Eight particles with a nuclear force without exchange: the lowest level of each permutation symmetry

Eight particles of equal mass move in the three-dimensional continuum at zero total momentum, with H = Σpᵢ²/2m + Σv(rᵢⱼ) over 28 pairs and v(r) = −51.5 exp(−(r/1.6)²). Units are MeV and fm, with ħ²/m = 41.47. Functions of their positions are sorted by Young diagrams, from the symmetric [8] to the antisymmetric [1,1,1,1,1,1,1,1]. Bound the bottom E of the spectrum for each diagram with at most four columns (as spin and isospin require of nucleons) and at most four rows. Which orderings follow?

Bounds are rounded outwards (lower ones down, upper ones up). Gaps come from the printed numbers.

Pairs. At zero total momentum H is the sum over pairs of ap² + v with a = 82.94/8 (Hall–Post), so an even pair is above that operator's lowest even level, and an odd pair above its lowest odd one (0 if there is none). These are at least −16.32 and −0.47. On average, even pairs outnumber odd ones by the diagram's content, Σ(column − row).
Stars. H is also half the sum, over each choice of a central particle, of the others moving independently around it in ap² + v with a = 41.47/7 (Lévy-Leblond). They must fill its levels as if each column of the diagram were one kind of fermion. Let Fₙ be the sum of the lowest n states; labels such as 1p count the levels within a partial wave. A column of length n then contributes [(8 − n)Fₙ + nFₙ₋₁]/2. The lowest states are at or above −23.32 (1s) and −8.22 (1p ×3).
diagram | content | even, odd pairs | pairs: E ≥
[4,4] | 8 | 18, 10 | −298.5
[4,3,1] | 4 | 16, 12 | −266.8
[4,2,2] | 2 | 15, 13 | −251.0
[4,2,1,1] | 0 | 14, 14 | −235.1
[3,3,2] | 0 | 14, 14 | −235.1
[3,3,1,1] | −2 | 13, 15 | −219.3
[3,2,2,1] | −4 | 12, 16 | −203.4
[2,2,2,2] | −8 | 10, 18 | −171.7
Stars beat pairs for none of these; for [2,2,2,2] they give 4 F₄ + 4 F₃ ≥ −351.0.

Upper bounds come from one determinant for each column, a product that has exactly that symmetry because the columns fill nested sets of oscillator orbitals, the lowest being exp(−r²/2s), filled in the order x, y, z, xx, xy, xz, yy, …. With Q quanta, their internal kinetic energy is 41.47(Q + 10.5)/2s, and their potential energy is a sum of Talmi integrals Iₖ, the means of v in the densities r²ᵏ exp(−r²/2s). As v is concave in r², any tangent α + λr² lies above it, and that solvable problem bounds E from the same side (envelope theory). The gap to the best lower bound is relative to the size of the lower bound.
diagram | Q | ⟨V⟩ | s | E ≤ | envelope: E ≤ | gap
[4,4] | 4 | (33/2)I₀ + 7I₁ + (9/2)I₂ | 0.751 | −184.5 | −45.7 | 38%
[4,3,1] | 4 | (59/4)I₀ + (21/2)I₁ + (11/4)I₂ | 0.741 | −178.3 | −45.7 | 33%
[4,2,2] | 4 | 14I₀ + 12I₁ + 2I₂ | 0.737 | −175.7 | −45.7 | 30%
[4,2,1,1] | 4 | (53/4)I₀ + (27/2)I₁ + (5/4)I₂ | 0.734 | −173.1 | −45.7 | 26%
[3,3,2] | 5 | 12I₀ + 12I₁ + 4I₂ | 0.806 | −117.8 | – | 50%
[3,3,1,1] | 5 | (45/4)I₀ + (27/2)I₁ + (13/4)I₂ | 0.802 | −115.0 | – | 48%
[3,2,2,1] | 5 | (21/2)I₀ + 15I₁ + (5/2)I₂ | 0.797 | −112.3 | – | 45%
[2,2,2,2] | 6 | (31/4)I₀ + (33/2)I₁ + (15/4)I₂ | 0.878 | −53.9 | – | 69%

What follows. The bounds order 4 of the 28 pairs of diagrams: [4,4], [4,3,1], [4,2,2] and [4,2,1,1] are below [2,2,2,2].